Boundary terms in a cluster bound for the site-dependent Hubbard model on the triangular necklace at n = 1

Spin-½ electrons move on an infinite one-dimensional lattice with sites A, B and C in each cell. Each cell's bonds, with the far end's cell offset in brackets, are of three types:
  α (in triangles): A–B, A–C
  β (in triangles): B–C
  γ (backbone): A–A(1)
Coordination numbers are 4 for A, and 2 for B and C.

  H = −Σ_bonds t T_ij + Σ_sites U d_i,

with T_ij = Σ_σ (c†_iσ c_jσ + h.c.), n_i = n_i↑ + n_i↓ and d_i = n_i↑ n_i↓. Here t = 1; U = 2 on A; U = −2 on B and C. There is n = 1 electron per site, and e is the ground-state energy per site.

Take the cluster A0 B0 C0 A1 B1, with sites numbered 1 to 5 in that order. Sites are named by position, so B1 is site B of cell 1. Which equalities between the means of equivalent operators raise its lower bound on e most, once the weights of H's own terms are optimized?

Bounds are rounded outwards (lower ones down, upper ones up). Gaps and percentages come from the printed numbers.

Averaging a ground state over the lattice's symmetries keeps its energy and gives equivalent terms equal means. The equivalent sites are B ~ C. So if a cluster operator h has the same total coefficient, for each type of term, as one cell of H − μ Σ n_i, then 3e − 3μ = ⟨h⟩, which is at least the lowest level λ of h over all sectors of particle number and Sᶻ. Each bound has its own best μ, and a cluster's means refer to a mixture of the lowest states of h with the right density. The cluster has the bonds α 12 13 45, β 23, γ 14. Equal weights give
  h = −(2/3)(T_12 + T_13 + T_45) − (T_14 + T_23) + (d_1 + d_4) − (4/3)(d_2 + d_3 + d_5) − μ[0.5(n_1 + n_4) + (2/3)(n_2 + n_3 + n_5)],
and e ≥ −1.9814 at μ ≈ −0.40. The largest sector has 100 states. Some of the means that should agree are (uncertified)
  d_2 0.253, d_3 0.253, d_5 0.767;
  T_12 0.737, T_13 0.737, T_45 1.015;
  n_1 0.638, n_4 0.685;
  n_2 0.886, n_3 0.886, n_5 1.737.
The optimized weights, at μ = −0.32, round to
  h = −1.99(T_12 + T_13)/2 − 0.01 T_45 − T_23 − T_14 + 1.66 d_1 + 0.34 d_4 − 3.99(d_2 + d_3)/2 − 0.01 d_5 − 0.22 n_1 + 0.54 n_4 + 0.63(n_2 + n_3)/2 + 0.01 n_5.
With 0, 1, 2, … electrons the lowest levels are about 0.00, −2.05, −4.31, −4.422, −4.421, −4.415, −4.419, −4.409, −4.407, −2.54, −0.08. The proved minimum gives e ≥ [−4.4219 − 0.32 × 3]/3 ≥ −1.7940. A separate certificate, not shown, has less rounded coefficients, and its own minimum over all particle numbers gives −1.7926.

Upper bounds come from trial states. Uncorrelated sites, filled at random so as to minimize just the on-site terms, have energy −1. A BCS state (on-site pair amplitudes up to 0.31) gives e ≤ −1.6603. Matrix-product states of bond dimension 16, 40 and 100 give e ≤ −1.6634, −1.6683 and −1.6814. A gap is the distance from a lower bound to −1.6814, relative to the energy −1 + 1.6814 = 0.6814 gained over the uncorrelated sites.

If operators F and G are equivalent in the lattice, a multiple of F − G may be added to h, and the best one forces ⟨F⟩ = ⟨G⟩. We write S_i for the spin at i, X_ij = Σ_σ (c†_iσ c_jσ + h.c.) n_i,−σ and R_kij = c†_k↑ c†_k↓ (c_i↓ c_j↑ + c_j↓ c_i↑) + h.c. For the five types of operator whose means disagree most, among simple ones on up to three orbitals, imposing just the most violated relation gives
  n_2 T_15 − n_5 T_24, with mean 0.701: e ≥ −1.7814;
  n_3 T_15 − n_5 T_34, with mean 0.701: e ≥ −1.7814;
  T_15 − T_34, with mean 0.694: e ≥ −1.7655;
  n_4 T_15 − n_1 T_34, with mean 0.606: e ≥ −1.7756;
  n_2 T_14 − n_5 T_14, with mean 0.375: e ≥ −1.7909.
Each step below makes such trials and keeps the best, reoptimizing all coefficients. An arrow is a translation, and ~ another symmetry.
step | F | G | their sites | ⟨F⟩, ⟨G⟩ before | both after | lower bound | its rise as a share of the starting gap
1 | T_15 | T_34 | A0 B1 ~ C0 A1 | 0.500, −0.194 | 0.086 | −1.7655 | 24%
2 | T_15 | T_24 | A0 B1 ~ B0 A1 | 0.086, −0.192 | −0.032 | −1.7599 | 5.0%
3 | d_3 T_14 | d_5 T_14 | C0 A0 A1 ~ B1 A0 A1 | 0.529, 0.475 | 0.482 | −1.7598 | 0.1%
4 | X_54 | X_21 | B1 A1 → B0 A0 | 0.553, 0.427 | 0.421 | −1.7596 | 0.2%
5 | X_34 | X_51 | C0 A1 ~ B1 A0 | −0.031, −0.106 | −0.041 | −1.7584 | 1.1%
6 | X_53 | X_35 | B1 C0 ~ C0 B1 | −0.034, −0.093 | −0.080 | −1.7580 | 0.4%
7 | X_52 | X_25 | B1 B0 ~ B0 B1 | −0.020, −0.086 | −0.062 | −1.7573 | 0.6%
8 | n_1 n_3 n_5 | n_3 n_4 n_5 | A0 C0 B1 ~ C0 A1 B1 | 0.723, 0.679 | 0.727 | −1.7571 | 0.2%
9 | R_513 | R_345 | B1 A0 C0 ~ C0 A1 B1 | 0.004, −0.090 | −0.006 | −1.7570 | 0.1%
10 | n_3 S_4·S_5 | n_5 S_1·S_3 | C0 A1 B1 ~ B1 A0 C0 | −0.016, −0.057 | −0.056 | −1.7567 | 0.3%
11 | X_42 | X_15 | A1 B0 ~ A0 B1 | 0.055, 0.0004 | 0.026 | −1.7558 | 0.8%
12 | n_3 T_14 | n_5 T_14 | C0 A0 A1 ~ B1 A0 A1 | 1.347, 1.320 | 1.310 | −1.7557 | 0.1%

At step 5 the largest mismatch, 0.112 between n_2 T_45 and n_5 T_12, would have gained almost nothing, against 0.0012 for the one kept.

Optimizing the weights of H's terms imposes 8 relations and gives −1.7926. Whole families, with P_ij = c†_i↑ c†_i↓ c_j↓ c_j↑ + h.c., Y_ij = Σ_σ (c†_iσ c_jσ + h.c.)(n_i,−σ − n_j,−σ)² and S_ij = ½ c†_i σ c_j + h.c. (σ being the Pauli matrices), add to that:
family | more relations | lower bound | share of that gap closed
+ T_ij | 2 | −1.7599 | 29%
+ n_k T_ij | 14 | −1.7641 | 26%
+ S_k·S_ij | 14 | −1.7664 | 24%
+ X_ij | 12 | −1.7724 | 18%
+ d_k T_ij | 14 | −1.7736 | 17%
+ Y_ij | 4 | −1.7745 | 16%
+ R_kij | 14 | −1.7774 | 14%
+ n_k S_i·S_j | 14 | −1.7781 | 13%
+ d_k S_i·S_j | 14 | −1.7819 | 10%
+ n_i d_j | 12 | −1.7907 | 1.7%
+ S_i·S_j | 4 | −1.7907 | 1.7%
+ d_i d_j | 4 | −1.7916 | 0.9%
+ n_i n_j | 4 | −1.7917 | 0.8%
+ n_k n_i n_j | 4 | −1.7919 | 0.6%
+ P_ij | 4 | −1.7921 | 0.4%
+ the families on up to two orbitals together | 46 | −1.7550 | 34%
+ the families on up to three orbitals together | 134 | −1.7526 | 36%
The first eight families' largest mismatches at the optimized weights are T_15 0.500 against T_34 −0.194; n_2 T_15 0.584 against n_5 T_24 −0.117; S_4·S_12 0.034 against S_1·S_45 −0.196; X_51 0.206 against X_34 −0.168; d_2 T_15 0.235 against d_5 T_24 −0.037; Y_15 0.251 against Y_24 −0.104; R_145 0.180 against R_413 −0.020; n_5 S_1·S_4 −0.073 against n_2 S_1·S_4 −0.238.
The last row took 5 s from a warm start, and the twelve chosen relations reach 92% of its gain over their starting point.

The gap 0.0712 of the best bound splits among the terms of H by the difference of their uncertified means:
term | coefficient per site | mean in the bound | in the best trial state | part of the gap
d_i on A | 2/3 | 0.083 | 0.061 | −0.015
d_i on B and C | −4/3 | 0.435 | 0.483 | −0.064
T_ij on α bonds | −2/3 | 0.675 | 0.812 | −0.091
T_ij on β bonds | −1/3 | 1.173 | 0.954 | 0.073
T_ij on γ bonds | −1/3 | 1.160 | 0.655 | 0.168

Result: −1.7526 ≤ e ≤ −1.6814, a gap of 10%. The lower bound comes from adding the families on up to three orbitals together, by a separate certificate that is not shown. The best mean-field energy found, −1.6603, is too high by 0.0211 to 0.0923.